Second-order bounds on the dipole moment μ_y of 1H-benzotriazole

1H-Benzotriazole, C₆H₅N₃, has the SMILES c1ccc2[nH]nnc2c1, whose order numbers its heavy atoms. It is held planar, with these (y, z) in Å: C1 (0.94, −1.63), C2 (−0.48, −1.72), C3 (−1.28, −0.59), C4 (−0.62, 0.65), N5 (−1.03, 1.95), N6 (0.05, 2.79), N7 (1.13, 2.09), C8 (0.78, 0.75), C9 (1.58, −0.40). Hydrogens lie on the outer bisectors, with C–H = 1.09 Å and N–H = 1.01 Å. Ĥ is the Coulomb Hamiltonian of 8 of its 10 valence π electrons (54 electrons in all are frozen) in 8 orbitals: π₂² π₃² π₄² π₅² of Hartree–Fock (RHF) in 6-31G, and the 4 virtual π combinations closest to the STO-3G space. Its rounded integrals define a finite-basis problem, not the continuum one. Energies are in Eh, with totals counted from E(RHF) = −393.238 Eh. The Fock levels are π₂ −0.500 (19% each on C1 and C2), π₃ −0.457 (32% on N7), π₄ −0.344, π₅ −0.332 (25% on C3), π₆ 0.149 (29% on N6), π₇ 0.227, π₈ 0.266 (23% on N7) and π₉ 0.443 (19% on C8). Percentages are uncertified weights of orbitals on atoms and, below, of vectors in excitations i → a of the RHF determinant (only the largest are listed).

ψ is the lowest of 1764 ¹A′ states (in Cs), and A is the dipole moment μ_y, Σqy over all charges q, about the centre of nuclear charge (in D). Operators are projected on these states. Enclose ⟨A⟩ in ψ with a width quadratic in the error of the trial states φ: configuration interaction with at most a given number of unpaired electrons, the seniority. A sharp floor under the second level may be used. Bounds are rounded outwards. Widths are taken from the printed bounds; other table entries, intermediate steps and diagnostics use unrounded values.

As exceptions, shares of the width and ratios quoted in the text come from the printed numbers. The bound s on the sine of φ's angle to ψ is rounded up.

The one-electron matrix of A has the rounded eigenvalues −7.15, −4.37, −4.1, −2.34, 1.77, 2.79, 4.13, 6.59, and the frozen electrons add −2.27. Filling the unrounded ones from either end with 4 pairs gives A₋ = −38.2 ≤ A ≤ A₊ = 28.3. The second ¹A′ level (30% π₅ → π₆), rounded down, is β = 0.145. A verified Cholesky factorization of Ĥ − β plus a rank-one term proves that only ψ lies below it (this step needs the whole matrix, and is not timed below). Let E and a be the means in φ, r = (Ĥ − E)φ, σ = ‖r‖ and f = (A − a)φ. By Temple and Eckart, the sine of φ's angle to ψ is at most s = σ/√(σ² + (β − E)²).

For x ⊥ φ, subtracting [Ĥ, |x⟩⟨φ| − |φ⟩⟨x|] from A leaves ⟨A⟩ unchanged since ψ is an eigenstate (the hypervirial theorem). In φ, the mean becomes a′ = a − 2⟨r, x⟩ and the spread ρ = ‖f − Kx‖, where K is Ĥ − E projected off φ. Splitting ψ along and across φ then puts ⟨A⟩ between a′ ∓ 2sρ + s²(A∓ − a′ ∓ 2σ‖x‖), and solving Kx ≈ f removes the term linear in s.

Seniority 6 has E = −0.0866 and σ = 0.02293, so s = 0.02293/√(0.02293² + 0.2316²) ≈ 0.0986. It has a = −3.347, ‖f‖ = 6.296 and ⟨r, f⟩ = 0.000159. On f, K has mean 0.44939 and root mean square 0.46379, so the best multiple is x = (0.44939/0.46379²) f = 2.09 f, with ρ = 6.296×√(1 − (0.44939/0.46379)²) ≈ 1.56. With x minimizing ρ among m vectors f, Kf, …:
m | ms | ρ | ‖x‖ | a′ | 2sρ | lower | upper
0 | – | 6.30 | 0 | −3.347 | 1.24 | −5.0 | −1.7
1 | 7 | 1.56 | 13.2 | −3.348 | 0.307 | −4.0 | −2.7
2 | 13 | 0.920 | 14.1 | −3.349 | 0.181 | −3.9 | −2.8
4 | 22 | 0.356 | 14.9 | −3.347 | 0.0701 | −3.77 | −2.96
8 | 32 | 0.0594 | 15.1 | −3.348 | 0.0117 | −3.71 | −3.02
16 | 47 | 0.000982 | 15.1 | −3.348 | 0.000193 | −3.70 | −3.03

At m = 8 the bounds are −3.348 − 0.0117 − 0.00971×(34.85 + 0.69) and −3.348 + 0.0117 + 0.00971×(31.65 + 0.69). The two terms in ρ are then 3.4% of the width, against 75% at m = 0. The last x is 48% π₅ → π₆, 20% π₄ → π₇ and 11% π₃ → π₈, and its largest contribution to a′ − a is −0.00069 (π₂ π₃ π₄ π₅ → π₆ π₇ π₈ π₉).

Diagonalization gives −3.35, from which these errors are counted. Each row uses the first m within 15% of its best width, and the last column divides its width by 0.0615, the distance from RHF's −3.2863 to the uncertified true −3.3478 (A₋ or A₊ marks a bound no better than that):
φ | dimension | σ | s | error of a | of the last a′ | width at m = 0 | m used | lower | upper | relative width
RHF | 1 | 0.264 | 0.877 | 0.061 | 0.031 | 66 | 0 | A₋ | A₊ | 1100
seniority 0 | 70 | 0.230 | 0.804 | 0.045 | 0.021 | 66 | 1 | −36 | 27 | 1000
seniority 2 | 630 | 0.211 | 0.757 | 0.053 | −0.010 | 61 | 2 | −30 | 22 | 850
seniority 4 | 1470 | 0.0442 | 0.189 | −0.0011 | 0.00092 | 7.2 | 4 | −4.8 | −2.0 | 46
seniority 6 | 1750 | 0.0229 | 0.0986 | 0.00089 | 0.00019 | 3.3 | 8 | −3.71 | −3.02 | 11

For RHF the commutator gains less than 15%. From seniority 0 to seniority 6, s falls 8.2-fold, the plain width 20-fold and the corrected one 91-fold. Every interval contains the RHF value, −3.286, so the direction of the correlation shift is not decided. ⟨A⟩ is negative, as seniority 4 is the first to prove. Of the uncertified shift, −0.0615, changes of occupation (chiefly π₄ −0.075, π₅ −0.079, π₆ +0.087, π₇ +0.066 and π₈ +0.054) supply −0.0855. The other 0.0240 is off-diagonal, A_pq times the density matrix, with its largest terms from π₄–π₇ (2×2.99×0.0210 ≈ 0.13), π₅–π₆ (2×3.38×(−0.0174) ≈ −0.12) and π₂–π₅ (2×4.47×0.00874 ≈ 0.078).